The quadrupole polarizability of a harmonic well with a Lorentzian bump, in three dimensions

One particle moves in the 3D continuum with H = −½∇² + V and V = r²/2 + (11/3)/(r² + 1/3). The positive function ψ = (1 + 3r²) exp(−r²/2) solves Hψ = Eψ with E = 7/2, and so is the ground state. For W = r² P₂(cos θ), bound α = 2⟨Wψ|(H − E)⁻¹|Wψ⟩/⟨ψ|ψ⟩ from both sides, using only averages in ψ. Bounds are rounded outwards. Widths are taken from the printed bounds; other table entries, intermediate steps and diagnostics use unrounded values.

As an exception, percentages come from the printed numbers.

The density ψ² has ⟨r²⟩ = 1137/350, ⟨r⁴⟩ = 393/28 and ⟨r⁶⟩ = 3009/40. With u = rψ′/ψ, ⟨u²r²⟩ = 1353/40, ⟨u²r⁴⟩ = 19629/80 and ⟨u²r⁶⟩ = 63855/32, and by parts ⟨2urᵏ⟩ = −(k + 3)⟨rᵏ⟩. The angular factor Y = P₂(cos θ) has mean square 1/5, and −r²∇²Y = 6Y.

For a trial response Fψ, the energy above E is ½⟨|∇F|²⟩, so Hylleraas's principle reads α ≥ ⟨4FW − |∇F|²⟩. With F = f(r)Y this is (1/5)⟨4fr² − f′² − 6f²/r²⟩. The best multiple of r² gives Kirkwood's α ≥ (1/5)×(393/14)²/(1137/35) = 51483/10612 ≈ 4.851. Adding r⁴ gives the matrix [1137/35, 393/2; 393/2, 33099/20] and source v = (393/14, 3009/20), so f = 656965r²/589166 − 12222r⁴/294583 and α ≥ (1/5)×25.0597 ≈ 5.0119.

From above, take any flow J that carries the induced charge, −∇·(ψ²J) = 2ψ²W. Then ⟨4FW − |∇F|²⟩ = ⟨|J|² − |J − ∇F|²⟩, so α ≤ ⟨|J|²⟩ (Thomson's principle), with no need for a gap. For J = aY r̂ + br∇Y, any a(r) fixes 6b = 2r³ + ra′ + (2 + 2u)a, and α ≤ (1/5)⟨a² + 6b²⟩. A purely angular flow gives α ≤ (2/15)⟨r⁶⟩ = 1003/100 = 10.03. For a = cr, the bound is (1/30)[3009/10 − 2×(786/7)c + Bc²], with B = 4×(1353/40) − 15×(1137/350) = 606/7. At c = 131/101 it is α ≤ 365901/70700 ≈ 5.176. Two terms have B = [606/7, 2451/5; 2451/5, 17718/5] and the source 4v, so a = 666901r/430879 − 19080r³/430879 and α ≤ 5.1253.

With n terms on each side (powers 2, 4, 6, 8, … in f, and one lower in a):
n | ms | α ≥ | α ≤ | width/α
1 | 1 | 4.85 | 5.18 | 6.5%
2 | 5 | 5.01 | 5.13 | 2.4%
3 | 9 | 5.059 | 5.109 | 0.98%
4 | 18 | 5.076 | 5.102 | 0.51%
6 | 44 | 5.0878 | 5.0962 | 0.16%
8 | 77 | 5.0909 | 5.0944 | 0.069%
12 | 210 | 5.09237 | 5.09323 | 0.017%

Before rounding, the width is exactly ⟨|J − ∇F|²⟩. The flow accounts for 26% of it at n = 1 and 31% at n = 2. Kirkwood's value, 51483/10612, is 4.7% too low. Read backwards with the last row, Unsöld's α ≤ 2⟨W²⟩/Δ limits the gap Δ from E to this channel's spectrum to at most 1.103.